Casimir inequalities for a spin-(1, 1, 3/2, ½) Heisenberg strip with four sites, one triangle and one hexagon per cell

Each cell n ∈ ℤ has spins aₙ, bₙ, cₙ and dₙ of lengths 1, 1, 3/2 and ½ (ħ = 1), and

H = Σₙ [aₙ·bₙ + 2 (aₙ·cₙ + cₙ·aₙ₊₁) + bₙ·dₙ + dₙ·bₙ₊₁ + cₙ·cₙ₊₁].

Bound the ground-state energy per cell, e, in exact rationals by adding angular momenta.

Bounds and percentage ranges are rounded outwards (lower ends down, upper ends up). The gap and percentages come from the printed bounds.

Averaged over n, let x = ⟨aₙ·bₙ⟩, y = ⟨aₙ·cₙ + cₙ·aₙ₊₁⟩/2, z = ⟨bₙ·dₙ + dₙ·bₙ₊₁⟩/2 and u = ⟨cₙ·cₙ₊₁⟩, so that e = x + 4y + 2z + u. A block here is two groups of spins, with one coupling inside each and one between them. The pairs in a group of total length A add up to [A(A + 1) − Σs(s + 1)]/2, and groups of lengths A ≥ B have a scalar product in [−B(A + 1), AB]. A block's lowest level, averaged over its images under the lattice's symmetries, is a linear inequality on the means, and a linear program combines these.

Single bonds give x ≥ −2, y ≥ −5/2, z ≥ −1 and u ≥ −15/4, so e ≥ −2 − 10 − 2 − 15/4 = −71/4 = −17.75.

Blocks of three spins:
- b₂·(d₁ + a₂) ≥ −1×(3/2 + 1), so x + z ≥ −5/2 (the last optimum had −3).
- With c₁ + c₂ of length 0, 1, 2 or 3, 2 a₂·(c₁ + c₂) + c₁·c₂ is at least 0 − 15/4 = −15/4, −4 − 11/4 = −27/4, −6 − 3/4 = −27/4 or −8 + 9/4 = −23/4, so 4y + u ≥ −27/4 (was −55/4).
- d₁·(b₁ + b₂) ≥ −½×(2 + 1), so z ≥ −3/4 (was −1).
Then e = (x + z) + (4y + u) + z ≥ −5/2 − 27/4 − 3/4 = −10. An optimal point is x = −7/4, y = −1, z = −3/4, u = −11/4.

Blocks of four spins:
- b₂·(d₁ + a₂ + d₂) ≥ −1×(2 + 1), so x + 2z ≥ −3 (was −13/4).
Then e = (x + 2z) + (4y + u) ≥ −3 − 27/4 = −39/4 = −9.75. An optimal point is x = −2, y = −1, z = −1/2, u = −11/4. Such blocks of five or six gain nothing in x, y, z and u alone.

Bring in the uncoupled p = ⟨bₙ·cₙ + cₙ·bₙ₊₁⟩/2, which must cancel in the end:
- With c₁ + b₂ + c₂ of length 0, 1, 2, 3 or 4, 3 a₂·(c₁ + b₂ + c₂) + c₁·b₂ + c₁·c₂ + b₂·c₂ is at least −19/4, −39/4, −43/4, −43/4 or −39/4, so 3x + 6y + u + 2p ≥ −43/4.
- With c₁ + c₂ of length 0, 1, 2 or 3, −2 b₂·(c₁ + c₂) + c₁·c₂ is at least 0 − 15/4 = −15/4, −2 − 11/4 = −19/4, −4 − 3/4 = −19/4 or −6 + 9/4 = −15/4, so u − 4p ≥ −19/4.
Then e = (1/3)(3x + 6y + u + 2p) + (1/2)(4y + u) + 2z + (1/6)(u − 4p) ≥ −43/12 − 27/8 − 3/2 − 19/24 = −37/4 = −9.25. An optimal point is x = −1, y = −1, z = −3/4, u = −11/4, p = 1/2.

All two-group blocks of up to six among nine consecutive spins (ordered a₁, b₁, c₁, d₁, a₂, …), with 22 unknowns, stay at −37/4. The uncoupled p was picked with hindsight, by trying subsets of the means in this program's certificate.

From above, take products of blocks in which two groups at full length are coupled to their least total spin. The projection theorem gives the moments, and a bond between blocks has their product. Periods of 1 and 2 cells were searched.
- Single spins, repeated every cell: point a₁, d₁ up and b₁, c₁ down. Then x = −1, y = −3/2, z = −1/2 and u = 9/4, so e ≤ −23/4 = −5.75.
- Pairs, repeated every two cells: couple c₁ with a₁ to total spin ½, pointing up, so that ⟨a₁·c₁⟩ = −5/2, ⟨cᶻ₁⟩ = 5/6 and ⟨aᶻ₁⟩ = −1/3; likewise c₂ with a₂, pointing down; couple b₁ with d₁ to total spin ½, pointing up, so that ⟨b₁·d₁⟩ = −1, ⟨bᶻ₁⟩ = 2/3 and ⟨dᶻ₁⟩ = −1/6; likewise b₂ with d₂, pointing up. Then x = (−2/9 + 2/9)/2 = 0, y = (−2×5/2 + 2×5/18)/4 = −10/9, z = (−2×1 − 2×1/9)/4 = −5/9 and u = −25/36, so e ≤ −25/4 = −6.25.
- Up to five spins, repeated every two cells: couple a₁ + a₂ (spin 2) with c₁ to total spin ½, pointing up, so that, for example, ⟨a₁·c₁⟩ = −9/4, ⟨aᶻ₁⟩ = 1/2 and ⟨cᶻ₁⟩ = −1/2; couple b₁ + b₂ (spin 2) with d₁ to total spin 3/2, pointing down, so that, for example, ⟨b₁·d₁⟩ = −3/4, ⟨bᶻ₁⟩ = −9/10 and ⟨dᶻ₁⟩ = 3/10; point d₂ up and c₂ down. Then x = −9/20, y = (−2×9/4 − 2×3/4)/4 = −3/2, z = (−2×3/4 − 2×9/20)/4 = −3/5 and u = 3/4, so e ≤ −69/10 = −6.9.

Numerically, locally translation-invariant density matrices on 7 spins certify e ≥ −8.907 (0.8 s for the best cluster tried), and a matrix-product state of bond dimension 32 certifies e ≤ −8.445 (1 s). The gap between the rational bounds −37/4 and −69/10 is 2.35, about 28% of |e| ≈ 8.445. By the numerical bounds, the rational lower bound's own error is 14 to 35% of that gap.

The matrix-product state has x = −0.996, y = −1.431, z = −0.699, u = −0.326 and p = 0.835 (uncertified). Its excess over −37/4, which includes its own error, is the sum of each inequality's slack times its multiplier:

inequality | slack | multiplier | product
3x + 6y + u + 2p ≥ −43/4 | 0.520 | 1/3 | 0.173
4y + u ≥ −27/4 | 0.700 | 1/2 | 0.350
z ≥ −3/4 | 0.051 | 2 | 0.102
u − 4p ≥ −19/4 | 1.084 | 1/6 | 0.181

These products, from the rounded means, add up to 0.806.

With coupling J on the x, z and u bonds, e = Jx + 4y + 2Jz + Ju. Keep to coupled pairs. Other blocks then matter too:
- a₂·(c₁ + c₂) ≥ −1×(3 + 1), so y ≥ −2.
- With c₁ + c₂ of length 0, 1, 2 or 3, 3 a₂·(c₁ + c₂) + c₁·c₂ is at least 0 − 15/4 = −15/4, −6 − 11/4 = −35/4, −9 − 3/4 = −39/4 or −12 + 9/4 = −39/4, so 6y + u ≥ −39/4.
- a₂·(c₁ + b₂ + c₂) ≥ −1×(4 + 1), so x + 2y ≥ −5.
- With c₁ + c₂ of length 0, 1, 2 or 3, a₂·(c₁ + c₂) + 2 c₁·c₂ is at least 0 − 15/2 = −15/2, −2 − 11/2 = −15/2, −3 − 3/2 = −9/2 or −4 + 9/2 = 1/2, so y + u ≥ −15/4.
- c₂·(c₁ + c₃) ≥ −3/2×(3 + 1), so u ≥ −3.

J | optimal x, y, z, u | e ≥
0 to 1/2 | −1, −2, −3/4, 9/4 | −8 − (1/4)J
1/2 to 2/3 | −3/2, −7/4, −3/4, 3/4 | −7 − (9/4)J
2/3 to 1 | −2, −3/2, −1/2, −3/4 | −6 − (15/4)J
1 to 4 | −2, −1, −1/2, −11/4 | −4 − (23/4)J
4 to 8 | −3/2, −3/4, −3/4, −3 | −3 − 6J